Onsager's bound for 52 ions in an anisotropic harmonic trap

52 classical point ions move in three dimensions: 40 of kind A (charge q = 1) and 12 of kind B (charge q = 4). A pair at distance r has the energy qq′/r, and the trap gives each particle q(2x² + 3y² + 4z²)/2. Enclose the lowest energy E₀.

Bounds are rounded outwards (lower ones down, upper ones up), and the balanced spring constants down. Gaps come from the printed bounds.

Onsager's idea is to smear each charge over a ball of radius a. By Newton's theorem that can only lower the repulsions, and it adds the self-energy 3q²/(5a). The result is a charged fluid, whose energy is convex in its density, so it can't lie below the fluid's equilibrium.

The fluid. A uniform ellipsoid with charge Q = 88 cancels the trap if its semi-axes have the product 3Q/9 = 88/3 and its depolarizing factors are 2/9, 1/3 and 4/9. The semi-axes X, Y, Z = 4.15824, 3.01254, 2.34164 balance spring constants of 1.99999, 2.99999, 3.99998, just below the true ones, which keeps the bound valid. Its energy is 0.9Q² R_F(X², Y², Z²) = 6969.6 × 0.317201 ≈ 2210.76, with Carlson's elliptic integral.

Smearing also raises a particle's trap energy by (9/10)qa². The two costs are least at a³ = (1/3)q, when the ball has the fluid's density, and then total 0.9q²/a. The table uses the unrounded a.
kind | a | cost each | cost in all
A | 0.6934 | 1.29802 | 51.92
B | 1.1006 | 13.08327 | 157.00
Subtracting 208.92 gives E₀ ≥ 2001.84.

The best of 300 numerical descents gives 2001.84 ≤ E₀ ≤ 2004.12. Smearing adds 15.48 to each of its second moments Σqx², which the table compares with the fluid's.
axis | fluid's edge | farthest particle | fluid's moment | crystal's | smeared crystal's
x | 4.16 | 3.59 | 304.3 | 287.8 | 303.3
y | 3.01 | 2.51 | 159.7 | 144.7 | 160.2
z | 2.34 | 1.77 | 96.51 | 81.62 | 97.10

Overlapping balls account for 12.1% of the gap (uncertified, from unrounded values): 65 AA pairs within 1.39, the closest at 1.09 (2.5%); 93 AB pairs within 1.79, the closest at 1.45 (7.8%) and 24 BB pairs within 2.20, the closest at 1.95 (1.8%). The rest is the smeared crystal's energy above the fluid's. Relative to the correlation energy, 206.6, by which the crystal undercuts the 2210.76 of the fluid, the gap is 1.1%. Other shapes, each at its best size, do no better:
smearing | lower bound | gap
hollow spheres | 1991.4 | 6.2%
Gaussian clouds | 1994.75 | 4.5%
balls of one radius, 0.958 | 1992.7 | 5.5%

By the virial theorem the trap holds a third of E₀, so in any ground state its energy is between 667.28 and 668.04.